Testing twelve moments of two boson modes

The a are boson annihilation operators. Does any state have these means?
  (a) ⟨a₁⟩ = −0.05, ⟨a₂⟩ = 0, ⟨a₁a₂⟩ = 0.3, ⟨a₁a₂²⟩ = 0.1, ⟨a₁†a₁⟩ = 0.05, ⟨a₂†a₂⟩ = 0.9, ⟨a₂†a₂²⟩ = −0.2, ⟨a₁†a₁a₂⟩ = 0.1, ⟨a₂†a₁a₂⟩ = 0, ⟨a₂†²a₂²⟩ = 0, ⟨a₂†a₁a₂²⟩ = −0.3, ⟨a₁†a₂†a₁a₂⟩ = 0.3
  (b) ⟨a₁⟩ = 0.2, ⟨a₂⟩ = −0.2, ⟨a₁a₂⟩ = 0.05, ⟨a₁a₂²⟩ = −0.4, ⟨a₁†a₁⟩ = 0.05, ⟨a₂†a₂⟩ = 1.05, ⟨a₂†a₂²⟩ = −0.4, ⟨a₁†a₁a₂⟩ = 0, ⟨a₂†a₁a₂⟩ = 0.2, ⟨a₂†²a₂²⟩ = 0.2, ⟨a₂†a₁a₂²⟩ = 0.2, ⟨a₁†a₂†a₁a₂⟩ = 0.05
  (c) ⟨a₁⟩ = 0.18, ⟨a₂⟩ = 0.48, ⟨a₁a₂⟩ = 0, ⟨a₁a₂²⟩ = 0, ⟨a₁†a₁⟩ = 0.18, ⟨a₂†a₂⟩ = 1.64, ⟨a₂†a₂²⟩ = 0.48, ⟨a₁†a₁a₂⟩ = 0, ⟨a₂†a₁a₂⟩ = 0.18, ⟨a₂†²a₂²⟩ = 1.28, ⟨a₂†a₁a₂²⟩ = 0, ⟨a₁†a₂†a₁a₂⟩ = 0.18
  (d) ⟨a₁⟩ = 0.1, ⟨a₂⟩ = 0.4, ⟨a₁a₂⟩ = 0.3, ⟨a₁a₂²⟩ = 0.1, ⟨a₁†a₁⟩ = 0.2, ⟨a₂†a₂⟩ = 0.7, ⟨a₂†a₂²⟩ = −0.2, ⟨a₁†a₁a₂⟩ = −0.2, ⟨a₂†a₁a₂⟩ = −0.3, ⟨a₂†²a₂²⟩ = 0.6, ⟨a₂†a₁a₂²⟩ = 0.2, ⟨a₁†a₂†a₁a₂⟩ = 0.1

(a) For A = x₁·a₁ + x₂·a₂† + x₃·a₂†a₁ + x₄·a₂†² with real x, every state has ⟨A†A⟩ = xᵀMx ≥ 0. Here Mᵢⱼ is the real part of ⟨Oᵢ†Oⱼ⟩, for the operators O in A. The given means are real, so the adjoint of each operator has the same mean:
  M₁₁ = ⟨a₁†a₁⟩; M₁₂ = ⟨a₁a₂⟩; M₁₃ = ⟨a₁†a₁a₂⟩; M₁₄ = ⟨a₁a₂²⟩
  M₂₂ = 1 + ⟨a₂†a₂⟩; M₂₃ = ⟨a₁⟩ + ⟨a₂†a₁a₂⟩; M₂₄ = 2⟨a₂⟩ + ⟨a₂†a₂²⟩
  M₃₃ = ⟨a₁†a₁⟩ + ⟨a₁†a₂†a₁a₂⟩; M₃₄ = 2⟨a₁a₂⟩ + ⟨a₂†a₁a₂²⟩
  M₄₄ = 2 + 4⟨a₂†a₂⟩ + ⟨a₂†²a₂²⟩
With the given numbers, M = [[0.05, 0.3, 0.1, 0.1], [0.3, 1.9, −0.05, −0.2], [0.1, −0.05, 0.35, 0.3], [0.1, −0.2, 0.3, 5.6]]. No principal 2 × 2 minor is negative. Completing squares,
  20xᵀMx = (x₁ + 6x₂ + 2x₃ + 2x₄)² + (1/2)(2x₂ − 13x₃ − 16x₄)² − (1/5)(51x₃ + 10x₄)² + (4387/10)x₃².

The squared forms are independent, so a negative coefficient makes xᵀMx negative for some x, and no state has these means. For example, A = 4a₁ − a₂† − a₂†a₁ demands 1 + 2⟨a₁⟩ − 8⟨a₁a₂⟩ + 17⟨a₁†a₁⟩ + ⟨a₂†a₂⟩ + 2⟨a₂†a₁a₂⟩ − 8⟨a₁†a₁a₂⟩ + ⟨a₁†a₂†a₁a₂⟩ ≥ 0, but 1 + 2·(−0.05) − 8·0.3 + 17·0.05 + 0.9 − 8·0.1 + 0.3 = −0.25.

(b) With the given numbers, M = [[0.05, 0.05, 0, −0.4], [0.05, 2.05, 0.4, −0.8], [0, 0.4, 0.1, 0.3], [−0.4, −0.8, 0.3, 6.4]]. Completing squares,
  20xᵀMx = (x₁ + x₂ − 8x₄)² + 2(4x₂ + x₃ + 3x₄)² + 8(x₂ − 4x₄)² − 82x₄².

No state has these means: A = 3a₁ + 2a₂† − 7a₂†a₁ + a₂†² demands 6 − 28⟨a₁⟩ + 8⟨a₂⟩ − 16⟨a₁a₂⟩ + 58⟨a₁†a₁⟩ + 8⟨a₂†a₂⟩ + 6⟨a₁a₂²⟩ − 28⟨a₂†a₁a₂⟩ − 42⟨a₁†a₁a₂⟩ + 4⟨a₂†a₂²⟩ − 14⟨a₂†a₁a₂²⟩ + 49⟨a₁†a₂†a₁a₂⟩ + ⟨a₂†²a₂²⟩ ≥ 0, but 6 − 28·0.2 + 8·(−0.2) − 16·0.05 + 58·0.05 + 8·1.05 + 6·(−0.4) − 28·0.2 + 4·(−0.4) − 14·0.2 + 49·0.05 + 0.2 = −0.45.

(c) With the given numbers, M = [[0.18, 0, 0, 0], [0, 2.64, 0.36, 1.44], [0, 0.36, 0.36, 0], [0, 1.44, 0, 9.84]]. Completing squares,
  50xᵀMx = 9x₁² + 18(x₂ + x₃)² + (6/19)(19x₂ + 12x₄)² + (8484/19)x₄².

No square has a negative coefficient, which proves nothing by itself. But the means are those of (3a₂† + 3a₁†a₂† + 4a₂†²)|0⟩, of squared norm 50.

(d) With the given numbers, M = [[0.2, 0.3, −0.2, 0.1], [0.3, 1.7, −0.2, 0.6], [−0.2, −0.2, 0.3, 0.8], [0.1, 0.6, 0.8, 5.4]]. Completing squares,
  10xᵀMx = (1/2)(2x₁ + 3x₂ − 2x₃ + x₄)² + (x₂ + x₃ + 9x₄)² + (1/46)(23x₂ − 9x₄)² − (673/23)x₄².

No state has these means: A = 4a₁ + 4a₂†a₁ − a₂†² demands 2 − 16⟨a₁a₂⟩ + 32⟨a₁†a₁⟩ + 4⟨a₂†a₂⟩ − 8⟨a₁a₂²⟩ + 32⟨a₁†a₁a₂⟩ − 8⟨a₂†a₁a₂²⟩ + 16⟨a₁†a₂†a₁a₂⟩ + ⟨a₂†²a₂²⟩ ≥ 0, but 2 − 16·0.3 + 32·0.2 + 4·0.7 − 8·0.1 + 32·(−0.2) − 8·0.2 + 16·0.1 + 0.6 = −0.2.